Magnetization steps of spins 1/2 on a Möbius ladder with 5 rungs

All 10 sites have spin s = 1/2. H = Σ J Sᵢ·Sⱼ over 15 bonds:
J = 2 on 1–6, 2–7, 3–8, 4–9, 5–10
J = 1 on 1–2, 1–10, 2–3, 3–4, 4–5, 5–6, 6–7, 7–8, 8–9, 9–10
Bound the lowest energy E(S) of each total spin. With M the total Sᶻ, which M are provably the ground state's in H − hM?

Bounds on E(S) are rounded outwards (lower ones down, upper ones up). Gaps, steps and percentages come from the printed numbers.

The polarized state has E(5) = 10×0.25 + 5×0.5 = 5. A magnon Σ uᵢS⁻ᵢ lowers this by ε if εuᵢ = Σⱼ J sⱼ(uᵢ − uⱼ). Here Σⱼ J sⱼ is 2 on every site, which leads to ε(ε − 4)(ε² − (5/2)ε + 5/4)²(ε² − (11/2)ε + 29/4)² = 0. The largest ε is 4. Magnons are bosons whose hard cores and SᶻSᶻ repulsion (J > 0) only raise the energy, so E(5 − k) ≥ 5 − 4k, and ε is the saturation field. A mode with this ε has u = 1 on {1,3,5,7,9} and −1 on {2,4,6,8,10}.

For S = 2, split H − 2M into solvable pieces, whose minima add up to a lower bound. S(A) sums the spins on the sites A, and a ⊗ b → c gives the sizes of two spins and of their sum. M′ is a piece's own M:
  S(1,5)·S(6,10) − M′ is least at 1 ⊗ 1 → 0: −2 − 1×0 = −2; likewise S(1,7)·S(2,6), S(2,8)·S(3,7), S(3,9)·S(4,8) and S(4,10)·S(5,9)
Bonds in several pieces get their full J: 2×1 = 2 on 1–6 (and bonds equivalent by symmetry). The pieces' fields total 2×1 = 2 on every site. The sum is −5×2 = −10, so at M = S, E(S) ≥ −10 + 2S.

A moment bound minimizes ⟨H⟩ requiring only ⟨O†O⟩ ≥ 0 for spin polynomials O of a given degree (at degree 3, scalars and vectors on connected sites), and that S² acts as S(S+1) in the moments used. From degree 2 it also uses two facts about a sector's lowest state: ⟨[H, Sᵢ·Sⱼ×Sₖ]⟩ = 0, and ⟨[O, [H, O]]⟩ ≥ 0 for O = Σ c Sᵢ·Sⱼ. At S = 2 the sizes are 5 (<0.1 s), 51 (<0.1 s) and 174 (0.2 s) moments. Certified bounds on E(S), with the pieces retuned for each S:
S | multiplets | magnons ≥ | pieces ≥ | degree 1 ≥ | degree 2 ≥ | degree 3 ≥ | trial ≤
4 | 9 | 1.000 | 1.000 | −7.001 | 0.999 | 0.999 | 1.000
3 | 35 | −3.000 | −3.000 | −10.201 | −2.649 | −2.564 | −2.556
2 | 75 | −7.000 | −6.000 | −12.601 | −5.468 | −5.375 | −5.337
1 | 90 | −11.000 | −8.000 | −14.201 | −7.462 | −7.332 | −7.298
0 | 42 | −15.000 | −10.000 | −15.001 | −8.622 | −8.619 | −8.618

Relative to the spectrum's width, about 5 + 8.618 = 13.618, the worst gaps to the trial energies are 47% for magnons (at S = 0), 10% for pieces (at S = 0), 59% for degree 1 (at S = 4), 1.2% for degree 2 (at S = 1) and 0.28% for degree 3 (at S = 2).

M = S is lowest wherever its trial energy − hS is below the lower bound − hS′ of every other spin S′. That proves these steps below saturation:
  M = 0 between h = 0 and −7.332 + 8.618 = 1.286
  M = 1 between h = −7.298 + 8.619 = 1.321 and −5.375 + 7.298 = 1.923
  M = 2 between h = −5.337 + 7.332 = 1.995 and −2.564 + 5.337 = 2.773
  M = 3 between h = −2.556 + 5.375 = 2.819 and 1 + 2.556 = 3.556
  M = 4 between h = 1 + 2.564 = 3.564 and 5 − 1 = 4
The widest of these, at M = 0, spans 32% of the saturation field. The graph is bipartite, so Lieb–Mattis gives S = 0 at h = 0 without any numerics.